Moment bounds for a dimer of edge-sharing t₂g ions with seven electrons

The cluster has six orbitals and seven electrons, with model parameters in eV:
- ions A and B: orbitals xz, yz and xy at ε = 0, with xy raised by 0.3; U = 4, J = 0.8
Each atom has Σ εᵢnᵢ + U Σ nᵢ↑nᵢ↓, plus Kanamori's (U − 5J/2)nᵢnⱼ − 2J Sᵢ·Sⱼ + J(c†ᵢ↑c†ᵢ↓cⱼ↓cⱼ↑ + h.c.) for each pair of its orbitals. The hopping −t Σσ (c†ᵢσ cⱼσ + h.c.) has t = 1 for A(xy)–B(xy); t = −0.2 for A(xz)–B(yz) and A(yz)–B(xz).

E(S) is this finite model's lowest energy with total spin S, measured from 19 eV, the rounded minimum without hopping. Do high-degree operators on single atoms or bilinears between atoms give the better lower bound?

Bounds are rounded outwards (lower ones down, upper ones up, after a tiny safety margin that can shift even round values). Gaps and percentages come from the printed numbers.

Writing n(s) for n electrons with spin s, the interacting atoms have these lowest energies at and near their fillings:
- A and B: 2(0) at 3.2; 2(1) at 1.6; 3(1/2) at 7.446; 3(3/2) at 5.1; 4(0) at 15.370; 4(1) at 13.9; 5(1/2) at 24.3

Without hopping, a lowest state has 3(3/2) on A and 4(1) on B, at 5.1 + 13.9. With it, numerical eigenvectors give E(1/2) ≤ −0.6971, E(3/2) ≤ −0.6014 and E(5/2) ≤ −0.6999. For certified lower bounds we minimize ⟨H⟩ over symmetric moments that make ⟨X†Y⟩ positive semidefinite for X and Y in one list for the whole cluster, in a state annihilated by Σnᵢ − 7, by the total Sᶻ − S and S⁺, and by operators that lead to an impossible sector. The list always has 1, c, c† and the bilinears within each atom.

One route adds the bilinears between atoms, which gives the D, Q and G conditions. The other makes each interacting atom's density matrix positive, and adds the spin-½ parts of its cubic operators c†cc and quintic ones c†c†ccc, with adjoints, in which just one orbital, a hopping one, appears an odd number of times. For example, with A's orbitals numbered in order, the commutator of c₁↑ with that atom's energy is 4n₁↓c₁↑ + 1.6n₂↑c₁↑ + 2.4n₂↓c₁↑ − 0.8S⁻₂c₁↓ + 0.8c†₁↓c₂↓c₂↑ + 1.6n₃↑c₁↑ + 2.4n₃↓c₁↑ − 0.8S⁻₃c₁↓ + 0.8c†₁↓c₃↓c₃↑. Spin dressing adds Sᶻc↑ + S⁻c↓, with an ion's spin and another atom's hopping electron.

constraints | moments for each S | seconds | E(1/2) ≥ | E(3/2) ≥ | E(5/2) ≥ | gap/|E(1/2)|
atomic density matrices | 106, 106, 106 | 0.5 | −2.601 | −1.765 | −0.7001 | 273%
those + cubic | 216, 216, 216 | 1.2 | −1.067 | −1.016 | −0.7001 | 53%
those + cubic + quintic | 1254, 1254, 1254 | 44 | −1.043 | −0.968 | −0.7001 | 50%
DQG | 96, 96, 96 | 0.7 | −1.077 | −0.854 | −0.7001 | 54%
DQG + atomic density matrices | 134, 134, 134 | 1.8 | −0.925 | −0.715 | −0.7001 | 33%
both routes | 1260, 1260, 1260 | 46 | −0.7656 | −0.6213 | −0.7001 | 9.8%
both + spin dressing | 1368, 1368, 1368 | 69 | −0.7584 | −0.6185 | −0.7001 | 8.8%

For the doublet, which hopping takes down to −0.697 eV, the two routes do about equally well. The trial states put the doublet 2.8 meV above the sextet, but the best bracket on E(1/2) is 61.3 meV wide, so the table doesn't prove that order. These are some uncertified optimal moments for S = 1/2, each rounded on its own, where a hop is Σσ (c†c + h.c.).

mean of | first row | with cubic | DQG | last row | trial state, symmetrized
electrons in A(xz) | 1.250 | 1.141 | 1.234 | 1.239 | 1.248
electrons in A(xy) | 1.000 | 1.219 | 1.033 | 1.022 | 1.003
spin squared on A | 2.875 | 2.728 | 2.606 | 2.634 | 2.640
hop A(xz)–B(yz) | −1.500 | −0.697 | −0.409 | −0.489 | −0.406
hop A(xy)–B(xy) | 2.000 | 1.233 | 1.105 | 1.118 | 1.089
spin product of A and B | −2.500 | −2.353 | −2.231 | −2.259 | −2.265

Scaling every hopping changes the comparison as follows, leaving out S = 5/2 (within 1 meV throughout).

S | factor | E(S) ≤ | with cubic | gap | DQG | gap
1/2 | 0.25 | −0.0582 | −0.1301 | 124% | −0.443 | 661%
1/2 | 0.5 | −0.1983 | −0.380 | 92% | −0.573 | 189%
1/2 | 2 | −2.3012 | −2.841 | 23% | −2.665 | 16%
1/2 | 4 | −6.5758 | −7.203 | 9.5% | −6.831 | 3.9%
3/2 | 0.25 | −0.0598 | −0.1160 | 94% | −0.424 | 609%
3/2 | 0.5 | −0.1760 | −0.364 | 107% | −0.500 | 184%
3/2 | 2 | −2.1180 | −2.560 | 21% | −2.2092 | 4.3%
3/2 | 4 | −6.0912 | −6.277 | 3.1% | −6.1109 | 0.32%